An electron in a disc with a magnetic field: local-energy bounds

In effective atomic units, H = ½(−i∇ + A)² acts in the 2D continuum region r < 5, with ψ = 0 at r = 5. The vector potential A_φ = 0.05r describes a uniform field B = 0.1. States go as e^(imφ). Bound E, the lowest level with m = 1, from both sides. Levels are counted within that sector.

Bounds, including intermediate ones, are rounded outwards (lower ones down, upper ones up). Gaps and shortfalls come from the printed numbers.

Here ½(m/r + A_φ)² = 0.5/r² + 0.05 + 0.00125r². Since 0.05 + 0.00125r² ≥ 0.05, and the lowest level without it is at least 0.2936, E ≥ 0.3436.

Put r = 5x and write the radial function as r f(x). On 0 < x < 1,
  Hf = [−16x f″ − 48f′ + (40x + 25x³)f]/(800x).
The boundary condition is f(1) = 0. If f > 0 inside, E lies between the extremes of the local energy e = Hf/f (Barta). For e to stay finite, f needs f′(0) = 0 and f″(1) = −3f′(1).

For f = a₀ + a₁x + a₂x² + a₃x³ that means a₁ = 0, a₀ + a₁ + a₂ + a₃ = 0 and 3a₁ + 8a₂ + 15a₃ = 0, so f = 7 − 15x² + 8x³ = (1 − x)(7 + 7x − 8x²). Then e = (440 + 56x − 29x² + 35x³ − 40x⁴)/(1120 + 1120x − 1280x²), which is least near x = 0.39 and greatest at x = 1, so 0.336 ≤ E ≤ 0.48125.

Degree 5 allows:
  f = (1 − x)(5 + 5x − 5x² − 3x³ + 2x⁴) = 5 − 10x² + 2x³ + 5x⁴ − 2x⁵,
  f′ = −20x + 6x² + 20x³ − 10x⁴,
  f″ = −20 + 12x + 60x² − 40x³,
  800x·Hf = 1480x − 480x² − 2195x³ + 1200x⁴ − 50x⁵ − 30x⁶ + 125x⁷ − 50x⁸,
  e = (296 + 200x − 239x² + x³ − 9x⁴ − 15x⁵ + 10x⁶)/(800 + 800x − 800x² − 480x³ + 320x⁴).
Expand both polynomials in x^j(1 − x)^(6 − j):
j | numerator | denominator | ratio
0 | 296 | 800 | 0.3700
1 | 1976 | 5600 | 0.3529
2 | 5201 | 15200 | 0.3422
3 | 6965 | 20320 | 0.3428
4 | 5000 | 14080 | 0.3551
5 | 1790 | 4800 | 0.3729
6 | 244 | 640 | 0.3813
The denominators are positive, so f has no other zero and e is a weighted mean of the ratios. Rows 2 and 6, rounded outwards, prove 0.3421 ≤ E ≤ 0.3813.

Degree 9 does better:
  f = (1 − x)(391 + 391x − 352x² − 351x³ + 139x⁴ + 159x⁵ − 59x⁶ − 25x⁷ + 11x⁸) = 391 − 743x² + x³ + 490x⁴ + 20x⁵ − 218x⁶ + 34x⁷ + 36x⁸ − 11x⁹,
  f′ = −1486x + 3x² + 1960x³ + 100x⁴ − 1308x⁵ + 238x⁶ + 288x⁷ − 99x⁸,
  f″ = −1486 + 6x + 5880x² + 400x³ − 6540x⁴ + 1428x⁵ + 2016x⁶ − 792x⁷,
  800x·Hf = 110744x − 240x² − 208105x³ − 11160x⁴ + 168449x⁵ − 33447x⁶ − 42550x⁷ + 19284x⁸ − 4010x⁹ + 410x¹⁰ + 900x¹¹ − 275x¹²,
  e = (110744 + 110504x − 97601x² − 108761x³ + 59688x⁴ + 26241x⁵ − 16309x⁶ + 2975x⁷ − 1035x⁸ − 625x⁹ + 275x¹⁰)/(312800 + 312800x − 281600x² − 280800x³ + 111200x⁴ + 127200x⁵ − 47200x⁶ − 20000x⁷ + 8800x⁸).
Expand both polynomials in x^j(1 − x)^(10 − j):
j | numerator | denominator | ratio
0 | 110744 | 312800 | 0.3540409
1 | 1217944 | 3440800 | 0.3539712
2 | 5880415 | 16609600 | 0.3540371
3 | 16377855 | 46263200 | 0.3540147
4 | 29104109 | 82224000 | 0.3539612
5 | 34465724 | 97366400 | 0.3539796
6 | 27551255 | 77817600 | 0.3540491
7 | 14693234 | 41500800 | 0.3540470
8 | 5012581 | 14160800 | 0.3539758
9 | 990168 | 2796800 | 0.3540360
10 | 86096 | 243200 | 0.3540132
Rows 4 and 6, rounded outwards, prove 0.3539612 ≤ E ≤ 0.3540492. Subdivision sharpens that to 0.3539995 ≤ E ≤ 0.3540410, with e least near x = 0.39.

The next level in the sector is Δ ≈ 0.691 higher. Polynomials fitted to flatten e about a numerical solution's energy, checked exactly, give:
degree | lower | upper | gap/Δ | seconds
5 | 0.3492 | 0.3590 | 0.014 | 0.009
7 | 0.35384 | 0.35418 | 4.9e-4 | 0.01
9 | 0.3540060 | 0.3540125 | 9.4e-6 | 0.01
11 | 0.354009205 | 0.354009297 | 1.3e-7 | 0.02

At E ≈ 0.3540 the eigenfunction's series begins 1 − 1.9x² + 1.27x⁴, and f/391 begins 1 − 1.90x² + 0.00256x³ + 1.25x⁴ + 0.0512x⁵. The printed f of degree 9 has ⟨r⟩ ≈ 2.749, against 2.749 for the eigenfunction (both uncertified). Its bounds are 6.0e-5 Δ apart, while its mean energy agrees with E to 1e-8 Δ. The comparison bound falls short of the best upper bound by 0.015 Δ (potential's minimum).

Local-energy bounds on the lowest level at five values of m:
m | lower | upper
1 | 0.35400 | 0.35401
0 | 0.12241 | 0.12242
−1 | 0.25400 | 0.25401
−2 | 0.44024 | 0.44025
−3 | 0.67861 | 0.67862
So E lies above the lowest levels of m = 0 and −1, and below every level of m = −2 and −3.